A one-dimensional cluster A₂B₂C with contact forces

The real line holds two bosons A of mass 3, two bosons B of mass 9 and one particle C of mass 1. H = Σpᵢ²/2mᵢ + Σgᵢⱼδ(xᵢ − xⱼ) over ten pairs (ħ = 1), where g(AA) = −1, g(AB) = −2, g(AC) = −1, g(BB) = 2 and g(BC) = −2. Is A₂B₂C stable, and where is the bottom E of its spectrum?

Decimal bounds, including those on the margin of stability, are rounded outwards (lower ones down, upper ones up). Percentages come from the printed bounds.

A pair of reduced mass μ has the cusp exp(−κ|x|), with κ = −μg: κ(AA) = 1 × 3/2 = 3/2, κ(AB) = 2 × 9/4 = 9/2, κ(AC) = 1 × 3/4 = 3/4, κ(BB) = −2 × 9/2 = −9 and κ(BC) = 2 × 9/10 = 9/5. So A₂ is bound at −½ × 3/2 × 1 = −3/4, AB is bound at −½ × 9/2 × 2 = −9/2, AC is bound at −½ × 3/4 × 1 = −3/8 and BC is bound at −½ × 9/5 × 2 = −9/5.

Hall–Post: the internal kinetic energy is the sum of the pairs' relative ones with weights (mᵢ + mⱼ)/25, and each weight divides that pair's energy. Dropping the BB repulsion leaves E ≥ −(3/4)/(6/25) − 4 × (9/2)/(12/25) − 2 × (3/8)/(4/25) − 2 × (9/5)/(2/5) = −869/16 = −54.3125.

Barta: E is at least the least Hψ/ψ of any positive ψ. The product ψ of the ten cusps cancels every δ, and decays in each gap at the rate a = Σκ of the pairs spanning it. With vᵢ = −∂ᵢ ln ψ/mᵢ, the 16 orderings up to reflection have
ordering | a | v | Hψ/ψ = −Σ½mv² | probability
AABBC | 45/4, 39/2, 33/10, 51/10 | −15/4, −11/4, 9/5, −1/5, 51/10 | −24081/400 | 0.0051
AABCB | 45/4, 39/2, 33/10, 9/5 | −15/4, −11/4, 9/5, 3/2, 1/5 | −19329/400 | 0.0143
AACBB | 45/4, 39/2, 108/5, 9/5 | −15/4, −11/4, −21/10, 11/5, 1/5 | −22641/400 | 0.0022
ABABC | 45/4, 81/20, 33/10, 51/10 | −15/4, 4/5, 1/4, −1/5, 51/10 | −14901/400 | 0.0243
ABACB | 45/4, 81/20, 33/10, 9/5 | −15/4, 4/5, 1/4, 3/2, 1/5 | −10149/400 | 0.0689
ABBAC | 45/4, 81/20, 297/20, 51/10 | −15/4, 4/5, −6/5, 13/4, 51/10 | −23721/400 | 0.0054
ABBCA | 45/4, 81/20, 297/20, 45/4 | −15/4, 4/5, −6/5, 18/5, 15/4 | −23211/400 | 0.0025
ABCAB | 45/4, 81/20, 81/20, 9/5 | −15/4, 4/5, 0, 3/4, 1/5 | −9999/400 | 0.0562
ABCBA | 45/4, 81/20, 81/20, 45/4 | −15/4, 4/5, 0, −4/5, 15/4 | −19179/400 | 0.0045
ACABB | 45/4, 297/20, 108/5, 9/5 | −15/4, −18/5, −9/4, 11/5, 1/5 | −22851/400 | 0.0029
ACBAB | 45/4, 297/20, 81/20, 9/5 | −15/4, −18/5, 6/5, 3/4, 1/5 | −14031/400 | 0.0153
BAABC | 9/5, 81/20, 33/10, 51/10 | −1/5, −3/4, 1/4, −1/5, 51/10 | −5721/400 | 0.1520
BAACB | 9/5, 81/20, 33/10, 9/5 | −1/5, −3/4, 1/4, 3/2, 1/5 | −969/400 | 0.4308
BABAC | 9/5, 81/20, 297/20, 51/10 | −1/5, −3/4, −6/5, 13/4, 51/10 | −14541/400 | 0.0338
BACAB | 9/5, 81/20, 81/20, 9/5 | −1/5, −3/4, 0, 3/4, 1/5 | −819/400 | 0.1755
BBAAC | 9/5, 108/5, 297/20, 51/10 | −1/5, −11/5, 9/4, 13/4, 51/10 | −23361/400 | 0.0063
The least value, in AABBC, proves E ≥ −24081/400 = −60.2025. The probabilities go as 1/Πa, halved for ABCBA and BACAB with no separate mirror image, and averaging with their unrounded values gives E ≤ −11.7344.

The v need not be a gradient. Squaring ∂ᵢ + mᵢvᵢ proves E ≥ −max Σ½mv² whenever the separation speeds of two neighbours, before and after their exchange, add up to at least −2g: 2 for AA, 4 for AB, 2 for AC, −4 for BB and 4 for BC. The optimum rounds to this, with v reversed and negated in mirror images.
ordering | v | Σ½mv²
AABBC | −2.77, −1.77, 1.52, −0.41, 3.74 | 34.35575
AABCB | −3.35, −2.35, 0.48, 1.41, 1.26 | 34.29255
AACBB | −2.97, −1.97, −1.28, 1.79, 0 | 34.29035
ABABC | −3.45, −0.41, 0.3, 0.92, 4.86 | 34.3638
ABACB | −3.51, −0.76, 0.41, 1.56, 1.62 | 34.3581
ABBAC | −2.6, 0.85, −1.15, 2.23, 3.9 | 34.40685
ABBCA | −2.62, 0.83, −1.17, 2.48, 2.81 | 34.47605
ABCAB | −3.52, −0.71, −0.19, 0.66, 1.69 | 34.37795
ABCBA | −3.32, −0.35, 0, 0.35, 3.32 | 34.1697
ACABB | −3.01, −2.72, −1.41, 1.77, 0 | 34.36955
ACBAB | −3.58, −3.51, −0.03, 0.79, 1.34 | 34.40505
BAABC | −1.7, −0.74, 0.26, 1.31, 5.05 | 34.4015
BAACB | −1.93, −0.68, 0.32, 1.6, 1.86 | 34.45745
BABAC | −1.32, −0.77, 0.04, 2.99, 4.92 | 34.2507
BACAB | −1.91, −0.72, 0, 0.72, 1.91 | 34.3881
BBAAC | 0, −1.75, 1.44, 2.44, 4.15 | 34.4333
In ABBAC, for instance, AB has 3.45 + 0.55 = 4 with BABAC, BB has 2 × (−2) = −4, BA has 3.38 + 0.62 = 4 with ABABC and AC has 1.67 + 0.33 = 2 with ABBCA. Hence E ≥ −34.47605.

For an upper bound, let the rate in a gap depend freely on the two groups that it separates: a = 10.1 for A–AB₂C, 9.3 for B–A₂BC, 4.6 for C–A₂B₂, 17.7 for A₂–B₂C, 10.9 for AB–ABC, 13.6 for AC–AB₂, 20.1 for B₂–A₂C and 10.4 for BC–A₂B.
ordering | probability, rounded to sum to 1 | v | Σ½mv² | contacts Σga
AABBC | 0.0758 | −101/30, −38/15, 73/90, 29/45, 4.6 | 42.04 | −10.1 − 35.4 + 20.8 − 9.2 = −33.9
AABCB | 0.0375 | −101/30, −38/15, 73/90, 1.1, 31/30 | 35.00 | −10.1 − 35.4 − 20.8 − 18.6 = −84.9
AACBB | 0.0194 | −101/30, −38/15, −2.4, 1.2, 31/30 | 40.79 | −10.1 − 17.7 − 40.2 + 18.6 = −49.4
ABABC | 0.1232 | −101/30, −4/45, 1/6, 29/45, 4.6 | 29.53 | −20.2 − 21.8 − 20.8 − 9.2 = −72
ABACB | 0.0609 | −101/30, −4/45, 1/6, 1.1, 31/30 | 22.49 | −20.2 − 21.8 − 10.4 − 18.6 = −71
ABBAC | 0.0942 | −101/30, −4/45, −0.3, 3, 4.6 | 41.52 | −20.2 + 21.8 − 27.2 − 4.6 = −30.2
ABBCA | 0.0429 | −101/30, −4/45, −0.3, 3.5, 101/30 | 40.57 | −20.2 + 21.8 − 27.2 − 10.1 = −35.7
ABCAB | 0.0581 | −101/30, −4/45, 0, 8/15, 31/30 | 22.27 | −20.2 − 21.8 − 10.9 − 18.6 = −71.5
ABCBA | 0.0267 | −101/30, −4/45, 0, 4/45, 101/30 | 34.07 | −20.2 − 21.8 − 21.8 − 20.2 = −84
ACABB | 0.0253 | −101/30, −3.5, −13/6, 1.2, 31/30 | 41.45 | −10.1 − 13.6 − 40.2 + 18.6 = −45.3
ACBAB | 0.0466 | −101/30, −3.5, 0.3, 8/15, 31/30 | 28.76 | −10.1 − 27.2 − 21.8 − 18.6 = −77.7
BAABC | 0.1338 | −31/30, −8/15, 1/6, 29/45, 4.6 | 17.72 | −18.6 − 10.9 − 20.8 − 9.2 = −59.5
BAACB | 0.0662 | −31/30, −8/15, 1/6, 1.1, 31/30 | 10.68 | −18.6 − 10.9 − 10.4 − 18.6 = −58.5
BABAC | 0.1023 | −31/30, −8/15, −0.3, 3, 4.6 | 29.72 | −18.6 − 21.8 − 27.2 − 4.6 = −72.2
BACAB | 0.0316 | −31/30, −8/15, 0, 8/15, 31/30 | 10.46 | −18.6 − 10.9 − 10.9 − 18.6 = −59
BBAAC | 0.0555 | −31/30, −1.2, 13/6, 3, 4.6 | 42.41 | 18.6 − 40.2 − 13.6 − 4.6 = −39.8
The unrounded entries give E ≤ −29.3947, and sums of 3, 8 and 24 such functions, with identical particles told apart and then symmetrized, give −30.4719, −30.7332 and −30.8238 (3.7 s).

Against E ≤ −30.8238, relative gaps are 76% for Hall–Post, 95% for Barta and 12% for the unrounded v, whose bound is −34.3690 (50 ms). Dropping the BB repulsion lowers that to −39.467. Uncertified, the optimum's multipliers (and the trial state) give probability 0.117 (0.127) to ABABC, 0.079 (0.116) to BAABC and 0.095 (0.109) to BABAC, the trial state's three likeliest orderings, while ⟨δ⟩ is 4.50 (4.38) for AA, 5.68 (5.44) for AB, 2.91 (2.88) for AC, 0.05 (2.50) for BB and 3.27 (3.19) for BC.

The same bound on the fragments gives thresholds of at least −24.0877 for C + A₂B₂, at least −17.5219 for B + A₂BC, at least −17.1323 for A + AB₂C, −69/5 for BC + A₂B, at least −12.4237 for AB + ABC, at least −10.1998 for AC + AB₂, at least −5.5590 for A₂ + B₂C and at least −1.9728 for B₂ + A₂C. So A₂B₂C is stable, by at least 6.7361, or about 22% of |E|.